# A lower bound for every wave function made of electron pairs in fixed orbitals: one Si–C σ bond and two Si–H σ bonds of vinylsilane

Vinylsilane (C₂H₆Si, SMILES C=C[SiH3], with its heavy atoms numbered from the left). Bond lengths in Å: C2–Si 1.88; Si–H7, Si–H9 1.47. We keep 6 electrons in 6 localized RHF/6-31G* orbitals, and freeze the other 26. Filled in the mean field: 1 = σ(Si–H7), 2 = σ(Si–H9), 3 = σ(C2–Si). Empty: 4 = σ*(C2–Si), 5 = σ*(Si–H7), 6 = σ*(Si–H9). Only h_pp and the Coulomb and exchange integrals are kept, as no others matter below.

H = Σ h_pq E_pq + ½ Σ (pq|rs) (E_pq E_rs − δ_qr E_ps), where E_pq = a†_p↑ a_q↑ + a†_p↓ a_q↓. It is defined by these rounded integrals, in millihartree, with h_pq = h_qp and (pq|rs) = (qp|rs) = (rs|pq). Any others are zero.
h11 = −2211, h22 = −2211, h33 = −2306, h44 = −1605, h55 = −1586, h66 = −1586
(11|11) = 591, (11|22) = 270, (11|33) = 271, (11|44) = 297, (11|55) = 495, (11|66) = 296, (22|22) = 591, (22|33) = 271, (22|44) = 297, (22|55) = 296, (22|66) = 495, (33|33) = 622, (33|44) = 473, (33|55) = 300, (33|66) = 300, (44|44) = 420, (44|55) = 313, (44|66) = 313, (55|55) = 464, (55|66) = 313, (66|66) = 464
(12|12) = 6, (13|13) = 5, (14|14) = 17, (15|15) = 115, (16|16) = 16, (23|23) = 5, (24|24) = 17, (25|25) = 16, (26|26) = 115, (34|34) = 102, (35|35) = 13, (36|36) = 13, (45|45) = 23, (46|46) = 23, (56|56) = 22

Proved bounds are rounded outwards, the gaps between them come from the printed numbers, and a number after “at most” is rounded up. Means, estimates and other approximate numbers below are rounded one at a time, so a list of them can miss its exact total in the last digit, and one that shows as zero may just be small.

Let E be the lowest energy of 6 electrons among states in which each of these orbitals is either empty or doubly occupied (seniority zero). They include perfect pairing, the antisymmetrized geminal power and pair coupled cluster in these orbitals, so a lower bound on E limits the expectation value of H in any of those wave functions.

## Pairs as hard-core bosons

Let b_p = a_p↓ a_p↑ and N_p = b_p†b_p, which is 0 or 1. The b of different orbitals commute, and b_p b_p† = 1 − N_p. On these states
H = Σ_p (2 h_pp + (pp|pp)) N_p + Σ_{p<q} (4 (pp|qq) − 2 K_pq) N_p N_q + Σ_{p<q} K_pq (b_p†b_q + b_q†b_p),
with K_pq = (pq|pq). Count departures from the mean-field state Φ by x_i = 1 − N_i for its filled orbitals and x_a = N_a for its empty ones. Then the first two sums are
D = −8436 + 1689 x1 + 1689 x2 + 1842 x3 + 1206 x4 + 1368 x5 + 1368 x6 + 1068 x1x2 + 1074 x1x3 − 1154 x1x4 − 1750 x1x5 − 1152 x1x6 + 1074 x2x3 − 1154 x2x4 − 1152 x2x5 − 1750 x2x6 − 1688 x3x4 − 1174 x3x5 − 1174 x3x6 + 1206 x4x5 + 1206 x4x6 + 1208 x5x6

## A trial state

Moving a pair from i to a raises D by some Δ. If that were the only excitation, it would have the amplitude −t, with t = K/(Δ/2 + √(Δ²/4 + K²)), and would lower the energy by K t. These are the main ones.

| i → a | K | Δ | t | K t |
| --- | --- | --- | --- | --- |
| 1 → 4 | 17 | 1741 | 0.010 | 0.2 |
| 1 → 5 | 115 | 1307 | 0.087 | 10.0 |
| 1 → 6 | 16 | 1905 | 0.008 | 0.1 |
| 2 → 4 | 17 | 1741 | 0.010 | 0.2 |
| 2 → 5 | 16 | 1905 | 0.008 | 0.1 |
| 2 → 6 | 115 | 1307 | 0.087 | 10.0 |
| 3 → 4 | 102 | 1360 | 0.0746 | 7.6 |
| 3 → 5 | 13 | 2036 | 0.006 | 0.1 |
| 3 → 6 | 13 | 2036 | 0.006 | 0.1 |

Tuning the amplitudes numerically for the lowest energy gives
ψ = exp(−0.01 b4†b1 − 0.09 b5†b1 − 0.01 b6†b1 − 0.01 b4†b2 − 0.01 b5†b2 − 0.09 b6†b2 − 0.07 b4†b3 − 0.01 b5†b3 − 0.01 b6†b3) Φ.
Summing exactly over its 20 configurations gives ⟨x⟩ ≈ (0.008, 0.008, 0.005, 0.005, 0.008, 0.008). D has the mean −8407.2 and the hops −56.8, both rounded up, so E ≤ −8464.0.

## A nearly linear bound on D

The squares will need a positive multiple of each x, so first get rid of most of D's products. They are large, but they are nearly those of the square of the total charge. With y_i = −x_i and y_a = x_a, the sum Σ y is zero, so we may subtract (Σ λ_p y_p)(Σ y). That takes λ_p + λ_q from the coefficient of each y_p y_q, and λ_p from that of x_p, as x² = x. If every y_p y_q had the same coefficient, taking each λ to be half of it would remove them all. In general we tune the λ numerically for the best final bound, together with the bounds on the products that remain. That tuning allows the square of any combination of the b, or of the b†, and not only the simpler squares in the next section. Tuning the λ, with general squares and nothing rounded, reaches a lower bound of about −8465.3 (computed, not proved). With
λ = (541, 541, 563, 613, 611, 611),
D = −8436 + 1148 x1 + 1148 x2 + 1279 x3 + 593 x4 + 757 x5 + 757 x6 − 14 x1x2 − 30 x1x3 − 598 x1x5 − 30 x2x3 − 598 x2x6 − 512 x3x4 − 18 x4x5 − 18 x4x6 − 14 x5x6
Drop the positive products. Bound each negative one by its own x, using x_p (1 − x_q) ≥ 0:
−14 x1x2 ≥ −7 x1 − 7 x2, −30 x1x3 ≥ −30 x3, −598 x1x5 ≥ −234 x1 − 364 x5, −30 x2x3 ≥ −30 x3, −598 x2x6 ≥ −234 x2 − 364 x6, −512 x3x4 ≥ −341 x3 − 171 x4, −18 x4x5 ≥ −18 x4, −18 x4x6 ≥ −18 x4, −14 x5x6 ≥ −7 x5 − 7 x6
That leaves
D ≥ −8436 + 907 x1 + 907 x2 + 878 x3 + 386 x4 + 386 x5 + 386 x6

## Squares that vanish to first order

To first order in its amplitudes, a state like ψ is annihilated by B_i = b_i† + Σ_a t_ia b_a† and by B_a = b_a + Σ_i t_ia b_i. Subtract Σ z_p B_p†B_p from H. That removes the hop between i and a exactly if t_ia = K_ia/(z_i + z_a). The squares of the B also contain z_p x_p + r_p (1 − x_p), where r_p = Σ_q z_q t_pq², which we round up, and the r are what lowers the bound. A hop c between two filled or two empty orbitals becomes a square when |c| (x_p + x_q) is added, so that is taken from the x too. The z should be as large as all this allows. Subtracting μ Σ y trades the filled orbitals' coefficients against the empty ones'. The numerically tuned value μ = −264 leaves room for
z = (639, 639, 610, 611, 613, 613)
B1 = b1† + (17/1250) b4† + (115/1252) b5† + (16/1252) b6†
B2 = b2† + (17/1250) b4† + (16/1252) b5† + (115/1252) b6†
B3 = b3† + (102/1221) b4† + (13/1223) b5† + (13/1223) b6†
B4 = b4 + (17/1250) b1 + (17/1250) b2 + (102/1221) b3
B5 = b5 + (115/1252) b1 + (16/1252) b2 + (13/1223) b3
B6 = b6 + (16/1252) b1 + (115/1252) b2 + (13/1223) b3

The squares' cross terms also change the hops between two filled or two empty orbitals, to c = K_pq − Σ_s z_s t_ps t_qs. The table below adds up their unrounded sizes for each orbital, and rounds up. The c are about
4.4 for 1–2, 3.6 for 1–3, 3.6 for 2–3, 21.5 for 4–5, 21.5 for 4–6, 20.4 for 5–6

| orbital | coefficient of x, with μ | z | r | sizes of its leftover hops | what is left |
| --- | --- | --- | --- | --- | --- |
| 1 | 643 | 639 | 5.39 | 8.1 | 1.29 |
| 2 | 643 | 639 | 5.39 | 8.1 | 1.29 |
| 3 | 614 | 610 | 4.41 | 7.3 | 1.11 |
| 4 | 650 | 611 | 4.5 | 43.1 | 0.4 |
| 5 | 650 | 613 | 5.57 | 42 | 0.57 |
| 6 | 650 | 613 | 5.57 | 42 | 0.57 |

No leftover is negative. Hence E ≥ −8436 − 5.39 − 5.39 − 4.41 − 4.5 − 5.57 − 5.57 = −8466.83.

The lower bound is at most 2.9 below the upper bound. Evaluating each nonnegative part in ψ shows where that slack lies.

| part | slack |
| --- | --- |
| the squares for the filled orbitals | 0.2 |
| the squares for the empty orbitals | 0.2 |
| the squares for the leftover hops | 1.3 |
| the products that were dropped or bounded | 1.0 |
| the leftover terms in x, and rounding | 0.1 |
| rounding of the total and of the rows above | 0.1 |

## Putting the other hops to work

A hop K between two filled or two empty orbitals was paid for by the plain square of b_p + b_q or its adjoint, which doesn't vanish on ψ. Use the square of B_p + B_q instead. It pays for part of the main hops as well, and should win back up to about K Σ_s (t_ps + t_qs)².

| hop | K | estimated gain |
| --- | --- | --- |
| 1–2 | 6 | 0.1 |
| 1–3 | 5 | 0.1 |
| 2–3 | 5 | 0.1 |
| 4–5 | 23 | 0.5 |
| 4–6 | 23 | 0.5 |
| 5–6 | 22 | 0.5 |

Do this for 1–2, 1–3, 2–3, 4–5, 4–6 and 5–6. So subtract Σ Z_pq B_p†B_q, where the matrix Z has z on its diagonal and these K off it, and is positive definite. The amplitudes must now solve Σ_j Z_ij t_ja + Σ_b t_ib Z_ba = K_ia, and r_p = Σ t_pq Z_qs t_sp. With μ = −246, take
z = (663, 663, 633, 633, 634, 634)
B1 = b1† + 0.011 b4† + 0.0882 b5† + 0.0102 b6†
B2 = b2† + 0.011 b4† + 0.0102 b5† + 0.0882 b6†
B3 = b3† + 0.0802 b4† + 0.0083 b5† + 0.0083 b6†
B4 = b4 + 0.011 b1 + 0.011 b2 + 0.0802 b3
B5 = b5 + 0.0882 b1 + 0.0102 b2 + 0.0083 b3
B6 = b6 + 0.0102 b1 + 0.0882 b2 + 0.0083 b3

The squares' cross terms also change the hops between two filled or two empty orbitals, to c = K_pq − Z_pq − Σ t_ps Z_su t_uq. The table below adds up their unrounded sizes for each orbital, and rounds up. The c are about
−1.4 for 1–2, −1.3 for 1–3, −1.3 for 2–3, −1.2 for 4–5, −1.2 for 4–6, −1.3 for 5–6

| orbital | coefficient of x, with μ | z | r | sizes of its leftover hops | what is left |
| --- | --- | --- | --- | --- | --- |
| 1 | 661 | 663 | 5.17 | 2.8 | 0.37 |
| 2 | 661 | 663 | 5.17 | 2.8 | 0.37 |
| 3 | 632 | 633 | 4.23 | 2.6 | 0.63 |
| 4 | 632 | 633 | 4.26 | 2.4 | 0.86 |
| 5 | 632 | 634 | 5.29 | 2.5 | 0.79 |
| 6 | 632 | 634 | 5.29 | 2.5 | 0.79 |

No leftover is negative. Rounding the amplitudes leaves hops between filled and empty orbitals whose sizes add up to at most 0.19. Hence E ≥ −8436 − 5.17 − 5.17 − 4.23 − 4.26 − 5.29 − 5.29 − 0.19 = −8465.6.

The lower bound is at most 1.6 below the upper bound. Evaluating each nonnegative part in ψ shows where that slack lies.

| part | slack |
| --- | --- |
| the squares for the filled orbitals | 0.1 |
| the squares for the empty orbitals | 0.1 |
| the squares for the leftover hops | 0.1 |
| the products that were dropped or bounded | 1.0 |
| the leftover terms in x, and rounding | 0.2 |
| rounding of the total and of the rows above | 0.1 |

## Testing a natural-orbital functional

Piris's functional PNOF7 prescribes the means of x_p x_q and b_p†b_q directly, without a wave function. Pair the orbitals as 1–5, 2–6 and 3–4, and let φ_p = √(⟨x_p⟩(1 − ⟨x_p⟩)). The two orbitals of a pair are excited together, with ⟨b_i†b_a⟩ = −φ_i. Orbitals of different pairs are excited independently, and yet have ⟨b_p†b_q⟩ = −φ_p φ_q. With ⟨x⟩ = 0.009, 0.009 and 0.007 for the pairs, which is near its minimum, and 0 for any other orbital, its energy is about −8466.3. That is below the bound, so no paired state has these means, and some part of the proof must be negative for them.

| part | value for PNOF7 |
| --- | --- |
| the squares for the filled orbitals | −0.6 |
| the squares for the empty orbitals | −1.6 |
| the squares for the leftover hops | 0.3 |
| the products that were dropped or bounded | 0.9 |
| the leftover terms in x, and rounding | 0.2 |
| rounding of the total and of the rows above | 0.1 |

## Result

So −8465.6 ≤ E ≤ −8464.0 is proved for this Hamiltonian. The window is 1.6 millihartree wide, against the 28 by which the upper bound lies below the mean-field determinant. Diagonalizing in floating point gives E ≈ −8464.2, which isn't part of the proof.

# The same method for one Si–C σ bond and two Si–H σ bonds of vinylsilane with its C2–Si bond stretched to 2.65 Å

Vinylsilane (C₂H₆Si, SMILES C=C[SiH3], with its heavy atoms numbered from the left), with its C2–Si bond stretched from 1.88 to 2.65 Å. Bond lengths in Å: Si–H7, Si–H9 1.47. We keep 6 electrons in 6 localized RHF/6-31G* orbitals, and freeze the other 26. Filled in the mean field: 1 = σ(Si–H7), 2 = σ(Si–H9), 3 = σ(C2–Si). Empty: 4 = σ*(C2–Si), 5 = σ*(Si–H7), 6 = σ*(Si–H9). Only h_pp and the Coulomb and exchange integrals are kept, as no others matter below.

H = Σ h_pq E_pq + ½ Σ (pq|rs) (E_pq E_rs − δ_qr E_ps), where E_pq = a†_p↑ a_q↑ + a†_p↓ a_q↓. It is defined by these rounded integrals, in millihartree, with h_pq = h_qp and (pq|rs) = (qp|rs) = (rs|pq). Any others are zero.
h11 = −2162, h22 = −2162, h33 = −1813, h44 = −1587, h55 = −1528, h66 = −1528
(11|11) = 589, (11|22) = 272, (11|33) = 233, (11|44) = 269, (11|55) = 495, (11|66) = 296, (22|22) = 589, (22|33) = 233, (22|44) = 269, (22|55) = 296, (22|66) = 495, (33|33) = 472, (33|44) = 407, (33|55) = 250, (33|66) = 250, (44|44) = 393, (44|55) = 279, (44|66) = 279, (55|55) = 465, (55|66) = 309, (66|66) = 465
(12|12) = 6, (13|13) = 6, (14|14) = 15, (15|15) = 116, (16|16) = 17, (23|23) = 6, (24|24) = 15, (25|25) = 17, (26|26) = 116, (34|34) = 120, (35|35) = 11, (36|36) = 11, (45|45) = 18, (46|46) = 18, (56|56) = 21

Let E be the lowest energy of 6 electrons among states in which each of these orbitals is either empty or doubly occupied (seniority zero).

## Pairs as hard-core bosons

On these states
H = Σ_p (2 h_pp + (pp|pp)) N_p + Σ_{p<q} (4 (pp|qq) − 2 K_pq) N_p N_q + Σ_{p<q} K_pq (b_p†b_q + b_q†b_p),
with K_pq = (pq|pq). Count departures from the mean-field state Φ by x_i = 1 − N_i for its filled orbitals and x_a = N_a for its empty ones. Then the first two sums are
D = −7708 + 1739 x1 + 1739 x2 + 1314 x3 + 699 x4 + 1285 x5 + 1285 x6 + 1076 x1x2 + 920 x1x3 − 1046 x1x4 − 1748 x1x5 − 1150 x1x6 + 920 x2x3 − 1046 x2x4 − 1150 x2x5 − 1748 x2x6 − 1388 x3x4 − 978 x3x5 − 978 x3x6 + 1080 x4x5 + 1080 x4x6 + 1194 x5x6

## A trial state

| i → a | K | Δ | t | K t |
| --- | --- | --- | --- | --- |
| 1 → 4 | 15 | 1392 | 0.011 | 0.2 |
| 1 → 5 | 116 | 1276 | 0.0902 | 10.5 |
| 1 → 6 | 17 | 1874 | 0.009 | 0.2 |
| 2 → 4 | 15 | 1392 | 0.011 | 0.2 |
| 2 → 5 | 17 | 1874 | 0.009 | 0.2 |
| 2 → 6 | 116 | 1276 | 0.0902 | 10.5 |
| 3 → 4 | 120 | 625 | 0.185 | 22.2 |
| 3 → 5 | 11 | 1621 | 0.007 | 0.1 |
| 3 → 6 | 11 | 1621 | 0.007 | 0.1 |

Tuning the amplitudes numerically for the lowest energy gives
ψ = exp(−0.01 b4†b1 − 0.09 b5†b1 − 0.01 b6†b1 − 0.01 b4†b2 − 0.01 b5†b2 − 0.09 b6†b2 − 0.19 b4†b3) Φ.
Summing exactly over its 16 configurations gives ⟨x⟩ ≈ (0.008, 0.008, 0.035, 0.035, 0.008, 0.008). D has the mean −7665.1 and the hops −86.4, both rounded up, so E ≤ −7751.5.

## A nearly linear bound on D

With y_i = −x_i and y_a = x_a, the sum Σ y is zero, so we may subtract (Σ λ_p y_p)(Σ y). Tuning the λ, with general squares and nothing rounded, reaches a lower bound of about −7752.6 (computed, not proved). With
λ = (549, 549, 377, 497, 601, 601),
D = −7708 + 1190 x1 + 1190 x2 + 937 x3 + 202 x4 + 684 x5 + 684 x6 − 22 x1x2 − 6 x1x3 − 598 x1x5 − 6 x2x3 − 598 x2x6 − 514 x3x4 − 18 x4x5 − 18 x4x6 − 8 x5x6
Drop the positive products. Bound each negative one by its own x, using x_p (1 − x_q) ≥ 0:
−22 x1x2 ≥ −11 x1 − 11 x2, −6 x1x3 ≥ −6 x1, −598 x1x5 ≥ −127 x1 − 471 x5, −6 x2x3 ≥ −6 x2, −598 x2x6 ≥ −127 x2 − 471 x6, −514 x3x4 ≥ −514 x3, −18 x4x5 ≥ −18 x5, −18 x4x6 ≥ −18 x6, −8 x5x6 ≥ −4 x5 − 4 x6
That leaves
D ≥ −7708 + 1046 x1 + 1046 x2 + 423 x3 + 202 x4 + 191 x5 + 191 x6

## Squares that vanish to first order

Subtract Σ z_p B_p†B_p from H. That removes the hop between i and a exactly if t_ia = K_ia/(z_i + z_a). The numerically tuned value μ = −130 leaves room for
z = (908, 908, 295, 312, 295, 295)
B1 = b1† + (15/1220) b4† + (116/1203) b5† + (17/1203) b6†
B2 = b2† + (15/1220) b4† + (17/1203) b5† + (116/1203) b6†
B3 = b3† + (120/607) b4† + (11/590) b5† + (11/590) b6†
B4 = b4 + (15/1220) b1 + (15/1220) b2 + (120/607) b3
B5 = b5 + (116/1203) b1 + (17/1203) b2 + (11/590) b3
B6 = b6 + (17/1203) b1 + (116/1203) b2 + (11/590) b3

The squares' cross terms also change the hops between two filled or two empty orbitals, to c = K_pq − Σ_s z_s t_ps t_qs. The table below adds up their unrounded sizes for each orbital, and rounds up. The c are about
5.1 for 1–2, 4.6 for 1–3, 4.6 for 2–3, 15.7 for 4–5, 15.7 for 4–6, 18.4 for 5–6

| orbital | coefficient of x, with μ | z | r | sizes of its leftover hops | what is left |
| --- | --- | --- | --- | --- | --- |
| 1 | 916 | 908 | 2.85 | 9.8 | 1.05 |
| 2 | 916 | 908 | 2.85 | 9.8 | 1.05 |
| 3 | 293 | 295 | 12.4 | 9.3 | 1.1 |
| 4 | 332 | 312 | 11.81 | 31.4 | 0.41 |
| 5 | 321 | 295 | 8.73 | 34.2 | 0.53 |
| 6 | 321 | 295 | 8.73 | 34.2 | 0.53 |

No leftover is negative. Hence E ≥ −7708 − 2.85 − 2.85 − 12.4 − 11.81 − 8.73 − 8.73 = −7755.37.

The lower bound is at most 3.9 below the upper bound.

| part | slack |
| --- | --- |
| the squares for the filled orbitals | 0.4 |
| the squares for the empty orbitals | 0.3 |
| the squares for the leftover hops | 2.3 |
| the products that were dropped or bounded | 0.8 |
| the leftover terms in x, and rounding | 0.1 |

## Putting the other hops to work

A hop K between two filled or two empty orbitals was paid for by the plain square of b_p + b_q or its adjoint, which doesn't vanish on ψ. Use the square of B_p + B_q instead.

| hop | K | estimated gain |
| --- | --- | --- |
| 1–2 | 6 | 0.2 |
| 1–3 | 6 | 0.4 |
| 2–3 | 6 | 0.4 |
| 4–5 | 18 | 1.1 |
| 4–6 | 18 | 1.1 |
| 5–6 | 21 | 0.5 |

Do this for 1–2, 1–3, 2–3, 4–5, 4–6 and 5–6. So subtract Σ Z_pq B_p†B_q, where the matrix Z has z on its diagonal and these K off it, and is positive definite. The amplitudes must now solve Σ_j Z_ij t_ja + Σ_b t_ib Z_ba = K_ia, and r_p = Σ t_pq Z_qs t_sp. With μ = −118, take
z = (928, 928, 313, 327, 313, 313)
B1 = b1† + 0.0095 b4† + 0.093 b5† + 0.0115 b6†
B2 = b2† + 0.0095 b4† + 0.0115 b5† + 0.093 b6†
B3 = b3† + 0.1867 b4† + 0.0108 b5† + 0.0108 b6†
B4 = b4 + 0.0095 b1 + 0.0095 b2 + 0.1867 b3
B5 = b5 + 0.093 b1 + 0.0115 b2 + 0.0108 b3
B6 = b6 + 0.0115 b1 + 0.093 b2 + 0.0108 b3

The squares' cross terms also change the hops between two filled or two empty orbitals, to c = K_pq − Z_pq − Σ t_ps Z_su t_uq. The table below adds up their unrounded sizes for each orbital, and rounds up. The c are about
−0.9 for 1–2, −1.3 for 1–3, −1.3 for 2–3, −1.7 for 4–5, −1.7 for 4–6, −2.1 for 5–6

| orbital | coefficient of x, with μ | z | r | sizes of its leftover hops | what is left |
| --- | --- | --- | --- | --- | --- |
| 1 | 928 | 928 | 2.86 | 2.3 | 0.56 |
| 2 | 928 | 928 | 2.86 | 2.3 | 0.56 |
| 3 | 305 | 313 | 11.63 | 2.7 | 0.93 |
| 4 | 320 | 327 | 11.13 | 3.4 | 0.73 |
| 5 | 309 | 313 | 8.22 | 3.8 | 0.42 |
| 6 | 309 | 313 | 8.22 | 3.8 | 0.42 |

No leftover is negative. Rounding the amplitudes leaves hops between filled and empty orbitals whose sizes add up to at most 0.22. Hence E ≥ −7708 − 2.86 − 2.86 − 11.63 − 11.13 − 8.22 − 8.22 − 0.22 = −7753.14.

The lower bound is at most 1.7 below the upper bound.

| part | slack |
| --- | --- |
| the squares for the filled orbitals | 0.1 |
| the squares for the empty orbitals | 0.1 |
| the squares for the leftover hops | 0.3 |
| the products that were dropped or bounded | 0.8 |
| the leftover terms in x, and rounding | 0.3 |
| rounding of the total and of the rows above | 0.1 |

## Testing a natural-orbital functional

Piris's functional PNOF7 prescribes the means of x_p x_q and b_p†b_q directly, without a wave function. Pair the orbitals as 1–5, 2–6 and 3–4, and let φ_p = √(⟨x_p⟩(1 − ⟨x_p⟩)). With ⟨x⟩ = 0.01, 0.01 and 0.038 for the pairs, which is near its minimum, and 0 for any other orbital, its energy is about −7755.8. That is below the bound, so no paired state has these means, and some part of the proof must be negative for them.

| part | value for PNOF7 |
| --- | --- |
| the squares for the filled orbitals | −1.6 |
| the squares for the empty orbitals | −2.8 |
| the squares for the leftover hops | 0.6 |
| the products that were dropped or bounded | 0.8 |
| the leftover terms in x, and rounding | 0.3 |

## Result

So, rounding outwards, −7753.2 ≤ E ≤ −7751.5 is proved for this Hamiltonian. The window is 1.7 millihartree wide, against the 43.5 by which the upper bound lies below the mean-field determinant. Diagonalizing in floating point gives E ≈ −7751.7, which isn't part of the proof.

# The same method for one Si–C σ bond and two Si–H σ bonds of vinylsilane with its C2–Si bond stretched to 4.80 Å

Vinylsilane (C₂H₆Si, SMILES C=C[SiH3], with its heavy atoms numbered from the left), with its C2–Si bond stretched from 1.88 to 4.80 Å. Bond lengths in Å: Si–H7, Si–H9 1.47. We keep 6 electrons in 6 localized RHF/6-31G* orbitals, and freeze the other 26. Filled in the mean field: 1 = σ(Si–H7), 2 = σ(Si–H9), 3 = σ(C2–Si). Empty: 4 = σ*(C2–Si), 5 = σ*(Si–H7), 6 = σ*(Si–H9). Only h_pp and the Coulomb and exchange integrals are kept, as no others matter below.

H = Σ h_pq E_pq + ½ Σ (pq|rs) (E_pq E_rs − δ_qr E_ps), where E_pq = a†_p↑ a_q↑ + a†_p↓ a_q↓. It is defined by these rounded integrals, in millihartree, with h_pq = h_qp and (pq|rs) = (qp|rs) = (rs|pq). Any others are zero.
h11 = −2079, h22 = −2079, h33 = −1310, h44 = −1348, h55 = −1433, h66 = −1433
(11|11) = 584, (11|22) = 273, (11|33) = 188, (11|44) = 221, (11|55) = 495, (11|66) = 296, (22|22) = 584, (22|33) = 188, (22|44) = 221, (22|55) = 296, (22|66) = 495, (33|33) = 319, (33|44) = 310, (33|55) = 195, (33|66) = 195, (44|44) = 316, (44|55) = 226, (44|66) = 226, (55|55) = 467, (55|66) = 307, (66|66) = 467
(12|12) = 6, (13|13) = 8, (14|14) = 14, (15|15) = 116, (16|16) = 17, (23|23) = 8, (24|24) = 14, (25|25) = 17, (26|26) = 116, (34|34) = 161, (35|35) = 11, (36|36) = 11, (45|45) = 14, (46|46) = 14, (56|56) = 20

Let E be the lowest energy of 6 electrons among states in which each of these orbitals is either empty or doubly occupied (seniority zero).

## Pairs as hard-core bosons

On these states
H = Σ_p (2 h_pp + (pp|pp)) N_p + Σ_{p<q} (4 (pp|qq) − 2 K_pq) N_p N_q + Σ_{p<q} K_pq (b_p†b_q + b_q†b_p),
with K_pq = (pq|pq). Count departures from the mean-field state Φ by x_i = 1 − N_i for its filled orbitals and x_a = N_a for its empty ones. Then the first two sums are
D = −6897 + 1758 x1 + 1758 x2 + 829 x3 + 250 x4 + 1257 x5 + 1257 x6 + 1080 x1x2 + 736 x1x3 − 856 x1x4 − 1748 x1x5 − 1150 x1x6 + 736 x2x3 − 856 x2x4 − 1150 x2x5 − 1748 x2x6 − 918 x3x4 − 758 x3x5 − 758 x3x6 + 876 x4x5 + 876 x4x6 + 1188 x5x6

## A trial state

| i → a | K | Δ | t | K t |
| --- | --- | --- | --- | --- |
| 1 → 4 | 14 | 1152 | 0.012 | 0.2 |
| 1 → 5 | 116 | 1267 | 0.0908 | 10.5 |
| 1 → 6 | 17 | 1865 | 0.009 | 0.2 |
| 2 → 4 | 14 | 1152 | 0.012 | 0.2 |
| 2 → 5 | 17 | 1865 | 0.009 | 0.2 |
| 2 → 6 | 116 | 1267 | 0.0908 | 10.5 |
| 3 → 4 | 161 | 161 | 0.618 | 99.5 |
| 3 → 5 | 11 | 1328 | 0.008 | 0.1 |
| 3 → 6 | 11 | 1328 | 0.008 | 0.1 |

Tuning the amplitudes numerically for the lowest energy gives
ψ = exp(−0.01 b4†b1 − 0.09 b5†b1 − 0.01 b6†b1 − 0.01 b4†b2 − 0.01 b5†b2 − 0.09 b6†b2 − 0.62 b4†b3) Φ.
Summing exactly over its 16 configurations gives ⟨x⟩ ≈ (0.008, 0.008, 0.278, 0.278, 0.008, 0.008). D has the mean −6831.4 and the hops −186.4, both rounded up, so E ≤ −7017.8.

## A nearly linear bound on D

With y_i = −x_i and y_a = x_a, the sum Σ y is zero, so we may subtract (Σ λ_p y_p)(Σ y). Tuning the λ, with general squares and nothing rounded, reaches a lower bound of about −7018.5 (computed, not proved). With
λ = (564, 564, 172, 292, 586, 586),
D = −6897 + 1194 x1 + 1194 x2 + 657 x3 − 42 x4 + 671 x5 + 671 x6 − 48 x1x2 − 598 x1x5 − 598 x2x6 − 454 x3x4 − 2 x4x5 − 2 x4x6 + 16 x5x6
Drop the positive products. Bound each negative one by its own x, using x_p (1 − x_q) ≥ 0:
−48 x1x2 ≥ −24 x1 − 24 x2, −598 x1x5 ≥ −598 x5, −598 x2x6 ≥ −598 x6, −454 x3x4 ≥ −454 x3, −2 x4x5 ≥ −2 x5, −2 x4x6 ≥ −2 x6
That leaves
D ≥ −6897 + 1170 x1 + 1170 x2 + 203 x3 − 42 x4 + 71 x5 + 71 x6

## Squares that vanish to first order

Subtract Σ z_p B_p†B_p from H. That removes the hop between i and a exactly if t_ia = K_ia/(z_i + z_a). The numerically tuned value μ = −128 leaves room for
z = (1031, 1031, 117, 120, 181, 181)
B1 = b1† + (14/1151) b4† + (116/1212) b5† + (17/1212) b6†
B2 = b2† + (14/1151) b4† + (17/1212) b5† + (116/1212) b6†
B3 = b3† + (161/237) b4† + (11/298) b5† + (11/298) b6†
B4 = b4 + (14/1151) b1 + (14/1151) b2 + (161/237) b3
B5 = b5 + (116/1212) b1 + (17/1212) b2 + (11/298) b3
B6 = b6 + (17/1212) b1 + (116/1212) b2 + (11/298) b3

The squares' cross terms also change the hops between two filled or two empty orbitals, to c = K_pq − Σ_s z_s t_ps t_qs. The table below adds up their unrounded sizes for each orbital, and rounds up. The c are about
5.5 for 1–2, 6.3 for 1–3, 6.3 for 2–3, 9.7 for 4–5, 9.7 for 4–6, 17.1 for 5–6

| orbital | coefficient of x, with μ | z | r | sizes of its leftover hops | what is left |
| --- | --- | --- | --- | --- | --- |
| 1 | 1042 | 1031 | 1.72 | 11.8 | 0.92 |
| 2 | 1042 | 1031 | 1.72 | 11.8 | 0.92 |
| 3 | 75 | 117 | 55.88 | 12.6 | 1.28 |
| 4 | 86 | 120 | 54.3 | 19.4 | 0.9 |
| 5 | 199 | 181 | 9.81 | 26.8 | 1.01 |
| 6 | 199 | 181 | 9.81 | 26.8 | 1.01 |

No leftover is negative. Hence E ≥ −6897 − 1.72 − 1.72 − 55.88 − 54.3 − 9.81 − 9.81 = −7030.24.

The lower bound is at most 12.5 below the upper bound.

| part | slack |
| --- | --- |
| the squares for the filled orbitals | 0.7 |
| the squares for the empty orbitals | 0.7 |
| the squares for the leftover hops | 9.7 |
| the products that were dropped or bounded | 0.5 |
| the leftover terms in x, and rounding | 0.7 |
| rounding of the total and of the rows above | 0.2 |

## Putting the other hops to work

A hop K between two filled or two empty orbitals was paid for by the plain square of b_p + b_q or its adjoint, which doesn't vanish on ψ. Use the square of B_p + B_q instead.

| hop | K | estimated gain |
| --- | --- | --- |
| 1–2 | 6 | 0.1 |
| 1–3 | 8 | 4.0 |
| 2–3 | 8 | 4.0 |
| 4–5 | 14 | 7.4 |
| 4–6 | 14 | 7.4 |
| 5–6 | 20 | 0.6 |

Do this for 1–3, 2–3, 4–5, 4–6 and 5–6, and skip any hop whose estimate is under 5% of the largest. So subtract Σ Z_pq B_p†B_q, where the matrix Z has z on its diagonal and these K off it, and is positive definite. The amplitudes must now solve Σ_j Z_ij t_ja + Σ_b t_ib Z_ba = K_ia, and r_p = Σ t_pq Z_qs t_sp. With μ = −123, take
z = (1041, 1041, 127, 128, 198, 198)
B1 = b1† + 0.0064 b4† + 0.0933 b5† + 0.0121 b6†
B2 = b2† + 0.0064 b4† + 0.0121 b5† + 0.0933 b6†
B3 = b3† + 0.6305 b4† + 0.0039 b5† + 0.0039 b6†
B4 = b4 + 0.0064 b1 + 0.0064 b2 + 0.6305 b3
B5 = b5 + 0.0933 b1 + 0.0121 b2 + 0.0039 b3
B6 = b6 + 0.0121 b1 + 0.0933 b2 + 0.0039 b3

The squares' cross terms also change the hops between two filled or two empty orbitals, to c = K_pq − Z_pq − Σ t_ps Z_su t_uq. The table below adds up their unrounded sizes for each orbital, and rounds up. The c are about
5.4 for 1–2, −1.5 for 1–3, −1.5 for 2–3, −1.5 for 4–5, −1.5 for 4–6, −2.4 for 5–6

| orbital | coefficient of x, with μ | z | r | sizes of its leftover hops | what is left |
| --- | --- | --- | --- | --- | --- |
| 1 | 1047 | 1041 | 1.83 | 6.9 | 0.93 |
| 2 | 1047 | 1041 | 1.83 | 6.9 | 0.93 |
| 3 | 80 | 127 | 51.03 | 3.1 | 0.93 |
| 4 | 81 | 128 | 50.71 | 3.1 | 0.61 |
| 5 | 194 | 198 | 9.23 | 4 | 1.23 |
| 6 | 194 | 198 | 9.23 | 4 | 1.23 |

No leftover is negative. Rounding the amplitudes leaves hops between filled and empty orbitals whose sizes add up to at most 0.17. Hence E ≥ −6897 − 1.83 − 1.83 − 51.03 − 50.71 − 9.23 − 9.23 − 0.17 = −7021.03.

The lower bound is at most 3.3 below the upper bound.

| part | slack |
| --- | --- |
| the squares for the filled orbitals | 0.1 |
| the squares for the empty orbitals | 0.0 |
| the squares for the leftover hops | 1.9 |
| the products that were dropped or bounded | 0.5 |
| the leftover terms in x, and rounding | 0.7 |
| rounding of the total and of the rows above | 0.1 |

## Testing a natural-orbital functional

Piris's functional PNOF7 prescribes the means of x_p x_q and b_p†b_q directly, without a wave function. Pair the orbitals as 1–5, 2–6 and 3–4, and let φ_p = √(⟨x_p⟩(1 − ⟨x_p⟩)). With ⟨x⟩ = 0.012, 0.012 and 0.288 for the pairs, which is near its minimum, and 0 for any other orbital, its energy is about −7027.3. That is below the bound, so no paired state has these means, and some part of the proof must be negative for them.

| part | value for PNOF7 |
| --- | --- |
| the squares for the filled orbitals | −4.2 |
| the squares for the empty orbitals | −6.0 |
| the squares for the leftover hops | 2.6 |
| the products that were dropped or bounded | 0.6 |
| the leftover terms in x, and rounding | 0.7 |

## Result

So, rounding outwards, −7021.1 ≤ E ≤ −7017.8 is proved for this Hamiltonian. The window is 3.3 millihartree wide, against the 120.8 by which the upper bound lies below the mean-field determinant. Diagonalizing in floating point gives E ≈ −7017.9, which isn't part of the proof.